Order of two Bloch levels at X in a face-centred cubic lattice with space group F432

A particle in the infinite continuum has H = −∇² + V, with

V = −2 C₁ − 2.5 C₂ − 1.5 C₃
C₁ = cos 2x + cos 2y + cos 2z
C₂ = cos 3x cos y cos z + cyclic
C₃ = sin 5x sin 3y sin z − sin 5x sin y sin 3z + cyclic

Lengths are in units of a/2π and energies of (2πħ/a)²/2m, for a cube of side a. Reciprocal vectors G = (h, j, l) have integer entries that are all even or all odd, and |G|² = h² + j² + l².

At Bloch vector k = (1, 0, 0), sector A is even under (x, y, z) → (−x, −z, −y) and (x, −z, y). Sector B is even under (x, −z, y), and odd under (−x, −y, z). Bound their lowest levels, E_A and E_B, and Δ = E_B − E_A. “+ cyclic” adds the two images, under x → y → z → x, of all the terms before it in its sum.

Bounds are rounded outwards (lower ones down, upper ones up), and each term in a sum's upper bound is rounded up. Percentages, and bounds on Δ for this V, come from the printed numbers.

Term by term V ≥ −(2×3 + 2.5×3 + 1.5×6) = −22.5, and subdividing the cell proves V ≥ v = −13.6.

Sector A has symmetrized waves of kinetic energy 1, 2, 5, …, of which twelve are needed.

function | kinetic energy t | mean square
f₁ = cos x | 1 | 1/2
f₂ = cos x cos 2y + cos x cos 2z | 5 | 1/2
f₃ = cos 2x cos y cos z | 6 | 1/8
f₄ = cos 3x | 9 | 1/2
f₅ = cos 3y cos z + cos y cos 3z | 10 | 1/2
f₆ = cos 2x cos 3y cos z + cos 2x cos y cos 3z | 14 | 1/4
f₇ = cos 4x cos y cos z | 18 | 1/8
f₈ = sin 4x sin 3y sin z − sin 4x sin y sin 3z | 26 | 1/4
f₉ = sin 2x sin 5y sin z − sin 2x sin y sin 5z | 30 | 1/4
f₁₀ = sin 2x sin 5y sin 3z − sin 2x sin 3y sin 5z | 38 | 1/4
f₁₁ = sin 4x sin 5y sin z − sin 4x sin y sin 5z | 42 | 1/4
f₁₂ = sin 6x sin 3y sin z − sin 6x sin y sin 3z | 46 | 1/4

C₁f₁ = (1/2) f₁ + f₂ + (1/2) f₄
C₂f₁ = (1/2) f₃ + (1/2) f₅ + (1/2) f₆ + (1/2) f₇
C₃f₁ = (1/2) f₈ − (1/2) f₉ + (1/2) f₁₀ − (1/2) f₁₁ + (1/2) f₁₂
Vf₁ = −f₁ − 2 f₂ − 1.25 f₃ − f₄ − 1.25 f₅ − 1.25 f₆ − 1.25 f₇ − 0.75 f₈ + 0.75 f₉ − 0.75 f₁₀ + 0.75 f₁₁ − 0.75 f₁₂

So f₁ has energy θ = 1 − 1 = 0, and squared couplings (after normalization) w₂ = 2² = 4, w₃ = 1.25²/4 = 0.390625, w₄ = 1² = 1, w₅ = 1.25² = 1.5625, w₆ = 1.25²/2 = 0.78125, w₇ = 1.25²/4 = 0.390625, w₈ = 0.75²/2 = 0.28125, w₉ = 0.75²/2 = 0.28125, w₁₀ = 0.75²/2 = 0.28125, w₁₁ = 0.75²/2 = 0.28125 and w₁₂ = 0.75²/2 = 0.28125. W = V − v is nonnegative with mean 12.6 in f₁, so Cauchy–Schwarz gives W ≥ |Wf₁⟩⟨Wf₁|/⟨f₁, Wf₁⟩ (Aronszajn). This rank-one term lifts the lowest level of −∇² + v from −12.6 to at least E, for any E between that and the next level, −11.6, at which Σ w/(t + v − E) ≤ 12.6²/(E + 12.6) − 12.6. At E = −11.61 the left side is 4/3.01 + 0.390625/4.01 + 1/7.01 + 1.5625/8.01 + 0.78125/12.01 + 0.390625/16.01 + 0.28125/24.01 + 0.28125/28.01 + 0.28125/36.01 + 0.28125/40.01 + 0.28125/44.01 ≤ 1.329 + 0.098 + 0.143 + 0.196 + 0.066 + 0.025 + 0.012 + 0.011 + 0.008 + 0.008 + 0.007 = 1.903 and the right is at least 147.763, so E_A ≥ −11.61. V averages −1 in f₂, so f₁ + u f₂ has energy (−4 u + 4 u²)/(1 + u²), and u = 0.41 gives E_A ≤ −0.82.

Sector B starts at t = 1, 5, 6, …, of which twelve are needed.

function | t | mean square
g₁ = sin x | 1 | 1/2
g₂ = sin x cos 2y + sin x cos 2z | 5 | 1/2
g₃ = sin 2x cos y cos z | 6 | 1/8
g₄ = sin 3x | 9 | 1/2
g₅ = sin 2x cos 3y cos z + sin 2x cos y cos 3z | 14 | 1/4
g₆ = sin 4x cos y cos z | 18 | 1/8
g₇ = cos 4x sin 3y sin z − cos 4x sin y sin 3z | 26 | 1/4
g₈ = cos 2x sin 5y sin z − cos 2x sin y sin 5z | 30 | 1/4
g₉ = sin 5y sin 3z − sin 3y sin 5z | 34 | 1/2
g₁₀ = cos 2x sin 5y sin 3z − cos 2x sin 3y sin 5z | 38 | 1/4
g₁₁ = cos 4x sin 5y sin z − cos 4x sin y sin 5z | 42 | 1/4
g₁₂ = cos 6x sin 3y sin z − cos 6x sin y sin 3z | 46 | 1/4

C₁g₁ = −(1/2) g₁ + g₂ + (1/2) g₄
C₂g₁ = −(1/2) g₃ + (1/2) g₅ + (1/2) g₆
C₃g₁ = (1/2) g₇ − (1/2) g₈ + (1/2) g₉ − (1/2) g₁₀ + (1/2) g₁₁ − (1/2) g₁₂
Vg₁ = g₁ − 2 g₂ + 1.25 g₃ − g₄ − 1.25 g₅ − 1.25 g₆ − 0.75 g₇ + 0.75 g₈ − 0.75 g₉ + 0.75 g₁₀ − 0.75 g₁₁ + 0.75 g₁₂

Here θ = 1 + 1 = 2, and w₂ = 2² = 4, w₃ = 1.25²/4 = 0.390625, w₄ = 1² = 1, w₅ = 1.25²/2 = 0.78125, w₆ = 1.25²/4 = 0.390625, w₇ = 0.75²/2 = 0.28125, w₈ = 0.75²/2 = 0.28125, w₉ = 0.75² = 0.5625, w₁₀ = 0.75²/2 = 0.28125, w₁₁ = 0.75²/2 = 0.28125 and w₁₂ = 0.75²/2 = 0.28125. Now W has mean 14.6, and E = −8.71 lies between −12.6 and −8.6. The sum is 4/0.11 + 0.390625/1.11 + 1/4.11 + 0.78125/9.11 + 0.390625/13.11 + 0.28125/21.11 + 0.28125/25.11 + 0.5625/29.11 + 0.28125/33.11 + 0.28125/37.11 + 0.28125/41.11 ≤ 36.364 + 0.352 + 0.244 + 0.086 + 0.030 + 0.014 + 0.012 + 0.020 + 0.009 + 0.008 + 0.007 = 37.146, against 14.6²/3.89 − 14.6 ≥ 40.196, so E_B ≥ −8.71. V averages 1 in g₂, so g₁ + u g₂ has energy (2 − 4 u + 6 u²)/(1 + u²), and u = 0.41 gives E_B ≤ 1.18.

So far −7.89 ≤ Δ ≤ 12.79, which leaves the order open. Now let P project on a sector's n functions of least kinetic energy, listed above or not. Ritz's upper bound ignores the rest. Schur's lower bound keeps the couplings to them, but lowers V to −13.6 among them. Aronszajn's lowers W = V + 13.6 ≥ 0 to WP(PWP)⁻¹PW, and also bounds the second level, which Temple's inequality needs.

sector | n | Ritz (upper) | Schur | Aronszajn | Temple | (upper − best lower)/splitting | time
A | 1 | 0.00 | −11.61 | −11.61 | no bound | 318% | 4 ms
A | 3 | −0.96 | −8.31 | −7.78 | no bound | 187% | 5 ms
A | 7 | −2.19 | −4.21 | −3.71 | −11.02 | 42% | 5 ms
A | 16 | −2.80 | −3.00 | −2.97 | −3.94 | 4.7% | 8 ms
A | 39 | −2.9151 | −2.9211 | −2.9208 | −2.9986 | 0.16% | 17 ms
A | 86 | −2.919601 | −2.919662 | −2.919661 | −2.921206 | 0.0016% | 46 ms
B | 1 | 2.00 | −8.99 | −8.71 | no bound | 293% | 4 ms
B | 3 | 1.06 | −5.03 | −4.75 | no bound | 159% | 4 ms
B | 7 | 0.89 | −0.76 | −0.45 | no bound | 37% | 5 ms
B | 17 | 0.790 | 0.686 | 0.689 | 0.036 | 2.8% | 8 ms
B | 39 | 0.7367 | 0.7306 | 0.7306 | 0.6483 | 0.17% | 17 ms
B | 88 | 0.732335 | 0.732286 | 0.732286 | 0.730812 | 0.0013% | 50 ms

Hence 3.651887 ≤ Δ ≤ 3.651996, and A is lower. Among all the levels at this k (uncertified), E_A is band 1 and E_B is band 3.

First-order perturbation theory gives Δ = 2. Second order gives 0 − 4/4 − 0.390625/5 − 1/8 − 1.5625/9 − 0.78125/13 − 0.390625/17 − 0.28125/25 − 0.28125/29 − 0.28125/37 − 0.28125/41 − 0.28125/45 ≈ −1.501 for A, which is provably too high, by about 39% of |Δ|. For B it gives 2 − 4/4 − 0.390625/5 − 1/8 − 0.78125/13 − 0.390625/17 − 0.28125/25 − 0.28125/29 − 0.5625/33 − 0.28125/37 − 0.28125/41 − 0.28125/45 ≈ 0.655, which is provably too low, by about 2.1% of |Δ|.

With λV in place of V, the two unrounded second-order sums predict Δ ≈ 2 λ + 0.1566 λ².

λ | predicted | certified Δ
−1 | −1.84 | [−1.82, −1.81]
0.25 | 0.510 | [0.521, 0.522]
0.5 | 1.04 | [1.23, 1.24]
1 | 2.16 | [3.65, 3.66]
2 | 4.63 | [8.83, 8.84]
4 | 10.5 | [14.1, 14.2]